Building Bazley's bound for ¹A₁g, ³T₁u and ¹T₁u in H₈⁶⁺ (cube, R = 1.25 bohr)

Two electrons move in the continuum around fixed nuclei: H(1), H(2), H(3) and H(4) go round the base of a cube of edge R, and H(5), H(6), H(7) and H(8) lie above them in that order, where R = 1.25. In atomic units Ĥ = h₁ + h₂ + 1/r₁₂, with h = −∇²/2 − 1/r_H(1) − 1/r_H(2) − 1/r_H(3) − 1/r_H(4) − 1/r_H(5) − 1/r_H(6) − 1/r_H(7) − 1/r_H(8). Energies omit the nuclear repulsion, 12·1/1.25 + 12·1/1.7678 + 4·1/2.1651 ≈ 18.236. The point group is Oh, with H(1) at (0.63, −0.63, 0.63) and the others placed by symmetry. In each of the sectors ¹A₁g (totally symmetric), ³T₁u (transforming like z) and ¹T₁u, the levels are E₀ ≤ E₁ ≤ …, with each multiplet counted once. Which configurations carry the lower bound on E₀?

Bounds are rounded outwards (lower ones down, upper ones up). Gaps and percentages come from the printed numbers.

The states of h below −2.09 are counted by the eigenvalues above 1 of its Birman–Schwinger kernel. Expanding that in 1120 Sturmians, with a bound on the rest, shows that eigenvalue number 15 is at most 0.965, so there are only 14: 2×a₁g + 2×t₁u + t₂g + eg + a₂u. Gaussian orbitals |i⟩ approximate those, and a₁g + t₂g + eg + a₂u more, marked °, allow for correlation. Bounds on their residuals prove h ≥ Σ eᵢ|i⟩⟨i| − 2.09(1 − P), where P projects on all 21. These are the main ones used below, with their radius about the centre of charge and their e:

orbital | √⟨r²⟩ | e
1a₁g | 1.04 | −5.879
1t₁u | 1.33 | −4.516
1t₂g | 1.65 | −3.264
2a₁g | 1.96 | −3.111
1eg | 1.8 | −2.887
2t₁u | 2.6 | −2.371
3a₁g° | 2.1 | −1.771
2t₂g° | 2.0 | −1.697
2eg° | 2.2 | −1.550

Without repulsion a configuration has its bare energy, the sum of its e. A state with an electron outside P is only known to lie above −5.879 − 2.09 = −7.969, a ceiling on every bound from these orbitals. Bazley's projection restores part of the repulsion: by Cauchy–Schwarz, 1/r₁₂ is at least the operator that is (Q r₁₂ Q)⁻¹ on a set Q of configurations and 0 elsewhere, so that replacement lowers every level. A bound is set either by an eigenvalue of the matrix inside Q or by something left outside. Q starts from the lowest configuration. Each later step adds the lowest one outside if that holds the bound down, and otherwise the one that gains most at that step. The first few give a certificate: with their bare energies D on a diagonal and a rounded matrix M ≥ Q r₁₂ Q, completing squares in D + M⁻¹ − x leaves as many negative ones as there are eigenvalues below x. That is done with the exact M⁻¹ and shown rounded, without terms under 0.0005, and rounding M and x can leave it a little below the table's row for the same configurations. The conclusions use each table's last row, and not these short certificates.

¹A₁g has 3·4/2 (a₁g⊗a₁g) + 2·3/2 (t₁u⊗t₁u) + 2·3/2 (t₂g⊗t₂g) + 2·3/2 (eg⊗eg) + 2·3/2 (a₂u⊗a₂u) = 18 configurations. From above, 32 correlated Gaussians give −10.8923, which leaves 0.8657 to recover from bare (1a₁g)².

added to Q | its bare energy | bound set by | E₀ ≥ | recovered
(1a₁g)² | −5.879 − 5.879 = −11.758 | Q's matrix | −11.024 | 84.8%
(1t₁u)² | −4.516 − 4.516 = −9.032 | Q's matrix | −10.983 | 89.5%
1a₁g 2a₁g | −5.879 − 3.111 = −8.990 | Q's matrix | −10.960 | 92.2%
1a₁g 3a₁g° | −5.879 − 1.771 = −7.650 | Q's matrix | −10.950 | 93.3%
1t₁u 2t₁u | −4.516 − 2.371 = −6.887 | Q's matrix | −10.943 | 94.1%
(1t₂g)² | −3.264 − 3.264 = −6.528 | Q's matrix | −10.941 | 94.4%
1t₂g 2t₂g° | −3.264 − 1.697 = −4.961 | Q's matrix | −10.939 | 94.6%
all 18 |  | Q's matrix | −10.928 | 95.9%

For the first three, with x = −10.961:

rows of M | rows of M⁻¹, to four decimals | diagonal of D + M⁻¹ − x
1.363  −0.398  −0.359 | 0.8156  0.1725  0.1199 | 0.0186
−0.398  1.673  0.301 | 0.1725  0.6508  −0.0667 | 2.5798
−0.359  0.301  2.009 | 0.1199  −0.0667  0.5292 | 2.5002

The quadratic form is about 2.580(v₂ + 0.067v₁ − 0.026v₃)² + 2.498(v₃ + 0.050v₁)² + 0.0009v₁². Outside Q nothing is below the ceiling at −7.969, so E₀ ≥ −10.961, against the table's −10.960.

³T₁u has 3·2 (a₁g⊗t₁u) + 2·2 (t₁u⊗t₂g) + 2·2 (t₁u⊗eg) + 2·2 (t₂g⊗a₂u) = 18 configurations. From above, 64 correlated Gaussians give −9.7812, which leaves 0.6138 to recover from bare 1a₁g 1t₁u.

added to Q | its bare energy | bound set by | E₀ ≥ | recovered
1a₁g 1t₁u | −5.879 − 4.516 = −10.395 | Q's matrix | −9.840 | 90.4%
1t₁u 2a₁g | −4.516 − 3.111 = −7.627 | Q's matrix | −9.826 | 92.7%
1t₁u 1t₂g | −4.516 − 3.264 = −7.780 | Q's matrix | −9.818 | 94.0%
1a₁g 2t₁u | −5.879 − 2.371 = −8.250 | Q's matrix | −9.813 | 94.8%
1t₁u 3a₁g° | −4.516 − 1.771 = −6.287 | Q's matrix | −9.808 | 95.6%
1t₁u 1eg | −4.516 − 2.887 = −7.403 | Q's matrix | −9.804 | 96.3%
1t₁u 2eg° | −4.516 − 1.550 = −6.066 | Q's matrix | −9.803 | 96.4%
all 18 |  | Q's matrix | −9.798 | 97.3%

For the first three, with x = −9.819:

rows of M | rows of M⁻¹, to four decimals | diagonal of D + M⁻¹ − x
1.800  −0.341  −0.266 | 0.5810  0.0828  0.0663 | 0.0050
−0.341  2.279  0.141 | 0.0828  0.4524  −0.0194 | 2.6444
−0.266  0.141  2.155 | 0.0663  −0.0194  0.4735 | 2.5125

The quadratic form is about 2.644(v₂ + 0.031v₁ − 0.007v₃)² + 2.512(v₃ + 0.027v₁)² + 0.0007v₁². Outside Q nothing is below 1a₁g 2t₁u at −8.250, so E₀ ≥ −9.819, against the table's −9.818.

¹T₁u has 3·2 (a₁g⊗t₁u) + 2·2 (t₁u⊗t₂g) + 2·2 (t₁u⊗eg) + 2·2 (t₂g⊗a₂u) = 18 configurations. From above, 64 correlated Gaussians give −9.5105, which leaves 0.8845 to recover from bare 1a₁g 1t₁u.

added to Q | its bare energy | bound set by | E₀ ≥ | recovered
1a₁g 1t₁u | −5.879 − 4.516 = −10.395 | Q's matrix | −9.649 | 84.3%
1t₁u 1t₂g | −4.516 − 3.264 = −7.780 | Q's matrix | −9.620 | 87.6%
1a₁g 2t₁u | −5.879 − 2.371 = −8.250 | Q's matrix | −9.603 | 89.5%
1t₁u 1eg | −4.516 − 2.887 = −7.403 | Q's matrix | −9.593 | 90.7%
1t₁u 2t₂g° | −4.516 − 1.697 = −6.213 | Q's matrix | −9.586 | 91.5%
1t₁u 2eg° | −4.516 − 1.550 = −6.066 | Q's matrix | −9.581 | 92.0%
1t₁u 2a₁g | −4.516 − 3.111 = −7.627 | Q's matrix | −9.579 | 92.3%
all 18 |  | Q's matrix | −9.573 | 92.9%

For the first three, with x = −9.604:

rows of M | rows of M⁻¹, to four decimals | diagonal of D + M⁻¹ − x
1.341  −0.338  −0.321 | 0.8064  0.1521  0.0933 | 0.0154
−0.338  1.723  0.112 | 0.1521  0.6107  −0.0076 | 2.4347
−0.321  0.112  2.591 | 0.0933  −0.0076  0.3978 | 1.7518

The quadratic form is about 2.435(v₂ + 0.062v₁ − 0.003v₃)² + 1.752(v₃ + 0.054v₁)² + 0.0009v₁². Outside Q nothing is below the ceiling at −7.969, so E₀ ≥ −9.604, against the table's −9.603.

Taking out of the full Q every configuration with an orbital of one symmetry lowers the bounds by:

orbitals | ¹A₁g | ³T₁u | ¹T₁u
a₁g | 0.830 (to bare (1a₁g)²) | 0.597 (to bare 1a₁g 1t₁u) | 0.822 (to bare 1a₁g 1t₁u)
t₁u | 0.048 | 0.597 (to bare 1a₁g 1t₁u) | 0.822 (to bare 1a₁g 1t₁u)
t₂g | 0.006 | 0.011 | 0.038
eg | 0.002 | 0.006 | 0.015
a₂u | 0.001 | 0.001 | 0.003

The full bounds took 13 s. In the vector that attains each (uncertified), the slack comes from the projected repulsion and from replacing h by e. Those two parts reach from the unrounded bound up to that vector's own true energy, and so need not add up to the gap to the Gaussians' upper bound. That gap is also given relative to the ionization energy (the ion's ground energy, from a separate trial function, less this level's upper bound: −5.878 + 10.892 = 5.014 for ¹A₁g, −5.878 + 9.781 = 3.903 for ³T₁u, −5.878 + 9.510 = 3.632 for ¹T₁u).

sector | leading weights | true − projected repulsion | ⟨h₁ + h₂⟩ − bare | gap
¹A₁g | (1a₁g)² 0.987, (1t₁u)² 0.0067, 1a₁g 2a₁g 0.0044 | 0.8373 − 0.7950 = 0.0423 | 0.0017 | 0.0357 (0.71%)
³T₁u | 1a₁g 1t₁u 0.996, 1t₁u 2a₁g 0.0013, 1t₁u 1t₂g 0.00094 | 0.6040 − 0.5868 = 0.0172 | 0.0020 | 0.0168 (0.43%)
¹T₁u | 1a₁g 1t₁u 0.988, 1t₁u 1t₂g 0.0051, 1a₁g 2t₁u 0.0039 | 0.8739 − 0.7936 = 0.0803 | 0.0022 | 0.0625 (1.7%)